Two biased qubits with XX coupling, and one mode with transverse coupling

With Pauli matrices X, Y, Z and an untruncated oscillator a, in units of a's quantum,
H = 0.25(X₁ + Z₁ + X₂ + Z₂) + 0.5X₁X₂ + a†a + 0.8(X₁ + X₂)(a + a†).
Bound the ground energy E from below, by sums of squares and by constraints on the ground state's moments.

Bounds are rounded outwards (lower ones down, upper ones up). Gaps and percentages come from the printed numbers, unless stated otherwise.

H is real and commutes with the relabelling (2 → 1, 1 → 2). A Ritz state with up to 20 quanta gives E ≤ −2.59069842, which is S ≈ 1.85 below the uncoupled level at −0.741. Dropping the square A†A with A = 0.8(X₁ + X₂) + a leaves −1.28 + 0.25(X₁ + Z₁ + X₂ + Z₂) − 0.78X₁X₂, so E ≥ −2.6224, a gap of 0.017 S.

Any other squares A†A may be dropped too, if what remains acts on the qubits alone. Letting A combine a, a† and qubit operators of the same symmetry gives −2.5932, closing 92% of that gap. Further terms in A, the best pair first, with the runners-up in brackets:
X₁X₂a and X₁X₂a†: −2.590782, 99.7% closed (in their place, the pair with Z₁Z₂a would reach about −2.592911 and that with Y₁Y₂a −2.593130).

Allowing every A that is linear in the oscillator is the same as minimizing ⟨H⟩ over moments of degree 2 with all ⟨A†A⟩ ≥ 0, and gives −2.5907082. An eigenstate also has ⟨[H, O]⟩ = 0, which that optimum violates. Of the most violated cases, these four gain most, with shares from unrounded bounds:
[H, Z₁a] = −0.8iY₁ − 0.8Z₁X₂ − 0.5iY₁a − Z₁a − iY₁X₂a − 1.6i(Y₁a² + Y₁a†a) has the mean 0.0017. Imposed alone, it closes 8.8% of what is left.
[H, X₁Z₂a] = −0.8Z₂ − 0.8iX₁Y₂ − iY₂a − 0.5i(X₁Y₂a − Y₁Z₂a) − X₁Z₂a − 1.6i(X₁Y₂a² + X₁Y₂a†a) has the mean −0.0016. Imposed alone, it closes 8.4% of what is left.
[H, Z₁Z₂a] = −0.8i(Y₁Z₂ + Z₁Y₂) − 0.5i(Y₁Z₂a + Z₁Y₂a) − Z₁Z₂a − 1.6i(Y₁Z₂a² + Y₁Z₂a†a + Z₁Y₂a² + Z₁Y₂a†a) has the mean 0.0017. Imposed alone, it closes 2.0% of what is left.
[H, Y₁Y₂a] = 0.8i(Y₁Z₂ + Z₁Y₂) − 0.5i(X₁Y₂a + Y₁X₂a − Y₁Z₂a − Z₁Y₂a) − Y₁Y₂a + 1.6i(Y₁Z₂a² + Y₁Z₂a†a + Z₁Y₂a² + Z₁Y₂a†a) has the mean −0.0016. Imposed alone, it closes 1.9% of what is left.
A ground state has ⟨O†[H, O]⟩ ≥ 0 as well, since O cannot lower its energy. One case limits the fourth moment:
O = a²: ⟨1.6(X₁a†²a + X₂a†²a) + 2a†²a²⟩ ≤ 0.

In the table O runs over the products whose commutator fits the degree, and ⟨Oᵢ†[H, Oⱼ]⟩ is a positive matrix. A row keeps the bound from a subset of its constraints if that came out higher.
constraints | moments | lower bound | gap/S | time
degree 2: squares | 33 | −2.5907082 | 5.3e-6 | 20 ms
and [H, O] | 33 | −2.5907005 | 1.1e-6 | 20 ms
and O†[H, O] | 33 | −2.5907005 | 1.1e-6 | 50 ms
degree 4: squares alone | 80 | −2.5907082 | 5.3e-6 | 40 ms
and O†[H, O] for O = a² | 80 | −2.5906997 | 6.9e-7 | 50 ms
and [H, O] | 80 | −2.59069874 | 1.7e-7 | 50 ms
and O†[H, O] | 80 | −2.59069874* | 1.7e-7 | 0.2 s
*Proved, but the solver was too inaccurate to tell whether these constraints give more.
Squares of degree 4 alone gain nothing, as their quartic terms cannot cancel. The solver's residuals are bounded with the ground state's ‖aᵏψ‖ ≤ 1.6ᵏ, which follows from taking those powers for O. Maximizing ⟨H⟩ under the last row's constraints gives E ≤ −2.59007 with no trial state.

With ⟨H⟩ held below the Ritz bound, the sixth row encloses these moments of the equal mixture of ground states:
moment | first row's optimum (uncertified) | proved
⟨X₁⟩ | −0.991 | [−0.9914, −0.9913]
⟨Z₁⟩ | −0.123 | [−0.1228, −0.1227]
⟨X₁X₂⟩ | 0.983 | [0.9827, 0.9828]
⟨X₁a⟩ | −1.576 | [−1.5757, −1.5756]
⟨a²⟩ | 2.521 | [2.5210, 2.5212]
⟨a†a⟩ | 2.517 | [2.5171, 2.5173]